Handy–Bessis bounds for the potential 2/r⁸ − 0.5r + 0.1r² (three dimensions, ℓ = 3)

A particle in three dimensions has H = ½p² + V(r), with V = 2/r⁸ − 0.5r + 0.1r² and ħ = m = 1. Its angular momentum is ℓ = 3. Bound the lowest level of this sector, E₀.

Bounds, including derived ones, are rounded outwards (lower ones down, upper ones up). Widths and widening factors come from the printed numbers.

The reduced radial function u obeys −0.5u″ + Uu = Eu, with U = 2r⁻⁸ + 6r⁻² − 0.5r + 0.1r², and vanishes at the origin faster than any power. The lowest state has no node, so μₜ = ∫rᵗu dr are the moments of a positive measure. For a test function h, (H − E)h = R with
  R = −0.5h″ + (0.1r² − 0.5r + 6r⁻² + 2r⁻⁸ − E)h.
At E = E₀, ∫Ru dr = 0. Taking h = rᵗ for any integer t gives
  0.1μₜ₊₂ − 0.5μₜ₊₁ − Eμₜ − 0.5(t + 3)(t − 4)μₜ₋₂ + 2μₜ₋₈ = 0
With μ₀ = 1, in terms of E, μ₁, μ₋₁, μ₂, μ₋₂, μ₃, μ₋₃ and μ₋₄,
  μ₋₈ = 0.5E + 0.25μ₁ − 0.05μ₂ − 3μ₋₂
  μ₋₉ = 0.25 − 0.05μ₁ + 0.5Eμ₋₁ − 2.5μ₋₃
  μ₋₇ = 0.5Eμ₁ − 3μ₋₁ + 0.25μ₂ − 0.05μ₃
  μ₋₁₀ = −0.05 + 0.25μ₋₁ + 0.5Eμ₋₂ − 1.5μ₋₄

Their Hankel matrix must be positive, also when weighted by r. Where that fails, some h has R > 0, which the integral above forbids at E₀. At E = 0.1,
  h = r⁴ − 15r³ + 70r² − 100r + 70
  h″ = 12r² − 90r + 140
  R = 0.1r⁶ − 2r⁵ + 14.4r⁴ − 43.5r³ + 50r² − 70r + 343 − 600r⁻¹ + 420r⁻² + 2r⁻⁴ − 30r⁻⁵ + 140r⁻⁶ − 200r⁻⁷ + 140r⁻⁸
R is positive for r > 0, with minimum 2.1 at r ≈ 3.69. As h > 0 too, the local energy E + R/h exceeds E, and E₀ > 0.1 (Barta).
At E = 0.45,
  h = r⁵ − 25r⁴ + 237r³ − 1050r² + 2210r − 2193 + 880r⁻¹
  h″ = 20r³ − 300r² + 1422r − 2100 + 1760r⁻³
  R = 0.1r⁷ − 3r⁶ + 35.75r⁵ − 212.25r⁴ + 635.35r³ − 851.8r² + 901r − 4703.15 + 12864r⁻¹ − 13158r⁻² + 4402r⁻³ − 50r⁻⁴ + 474r⁻⁵ − 2100r⁻⁶ + 4420r⁻⁷ − 4386r⁻⁸ + 1760r⁻⁹
R is positive for r > 0, with minimum 0.73 at r ≈ 2.72. Here h changes sign at r ≈ 1.94 and 6.34. Kept only where h < 0, so that hR < 0, the test function is a trial state of energy below E, so E₀ < 0.45.
The table has the best bounds found as more moments are used, each with an exactly checked h. Diagonalization guides the search for E. The interval's width is relative to the first excitation energy in this sector, E₁ − E₀ ≈ 0.658.

moments | matrix size | E₀ | width | seconds
r⁻⁶ to r⁴ | 6 | ≥ −0.13 | — | 0.04
r⁻⁷ to r⁵ | 7 | ≥ 0.02 | — | 0.05
r⁻⁸ to r⁶ | 8 | ≥ 0.17 | — | 0.06
r⁻⁹ to r⁷ | 9 | [0.17, 0.41] | 0.36 | 0.08
r⁻¹¹ to r⁹ | 11 | [0.266, 0.332] | 0.10 | 0.1
r⁻¹³ to r¹¹ | 13 | [0.2804, 0.290] | 0.015 | 0.2
r⁻¹⁵ to r¹³ | 15 | [0.2827, 0.28445] | 0.0027 | 0.3
r⁻¹⁷ to r¹⁵ | 17 | [0.28399, 0.28425] | 4.0×10⁻⁴ | 0.4
r⁻²¹ to r¹⁹ | 21 | [0.2841020, 0.2841069] | 7.4×10⁻⁶ | 0.8

With moments from r⁻¹¹ to r⁹: leaving out the matrix weighted by r widens the interval to [0.234, 0.40], by a factor of 2.5.

E₀ is concave in the coefficient of r² in V, with slope ⟨r²⟩. The same method gives E₀ ≥ 0.2349877 at 0.097 and E₀ ≥ 0.3318765 at 0.103. The chords to E₀ ≤ 0.2841069 at 0.1 put ⟨r²⟩ in [15.92, 16.38], and diagonalization gives 16.14.

Let E* be the lowest level for ℓ = 4. With test functions h,
  R = −0.5h″ + (0.1r² − 0.5r + 10r⁻² + 2r⁻⁸ − E)h
  0.1μₜ₊₂ − 0.5μₜ₊₁ − Eμₜ − 0.5(t + 4)(t − 5)μₜ₋₂ + 2μₜ₋₈ = 0
  μ₋₈ = 0.5E + 0.25μ₁ − 0.05μ₂ − 5μ₋₂
  μ₋₉ = 0.25 − 0.05μ₁ + 0.5Eμ₋₁ − 4.5μ₋₃
  μ₋₇ = 0.5Eμ₁ − 5μ₋₁ + 0.25μ₂ − 0.05μ₃
At E = 0.4,
  h = r⁴ − 17r³ + 95r² − 190r + 140
  h″ = 12r² − 102r + 190
  R = 0.1r⁶ − 2.2r⁵ + 17.6r⁴ − 59.7r³ + 75r² − 113r + 799 − 1900r⁻¹ + 1400r⁻² + 2r⁻⁴ − 34r⁻⁵ + 190r⁻⁶ − 380r⁻⁷ + 280r⁻⁸
R is positive for r > 0, with minimum 1.1 at r ≈ 3.98. Also h > 0, so E* > 0.4.
At E = 0.75,
  h = r⁵ − 27r⁴ + 280r³ − 1390r² + 3410r − 4040 + 1930r⁻¹
  h″ = 20r³ − 324r² + 1680r − 2780 + 3860r⁻³
  R = 0.1r⁷ − 3.2r⁶ + 40.75r⁵ − 258.75r⁴ + 826r³ − 1174.5r² + 1615.5r − 10445 + 32652.5r⁻¹ − 40400r⁻² + 17372r⁻³ − 54r⁻⁴ + 560r⁻⁵ − 2780r⁻⁶ + 6820r⁻⁷ − 8080r⁻⁸ + 3860r⁻⁹
R is positive for r > 0, with minimum 0.88 at r ≈ 3.05. Here h changes sign at r ≈ 2.36 and 6.59, so E* < 0.75.
Moments from r⁻²¹ to r¹⁹ put E* in [0.562198, 0.5622065], and E* − E₀ in [0.2780911, 0.2781045].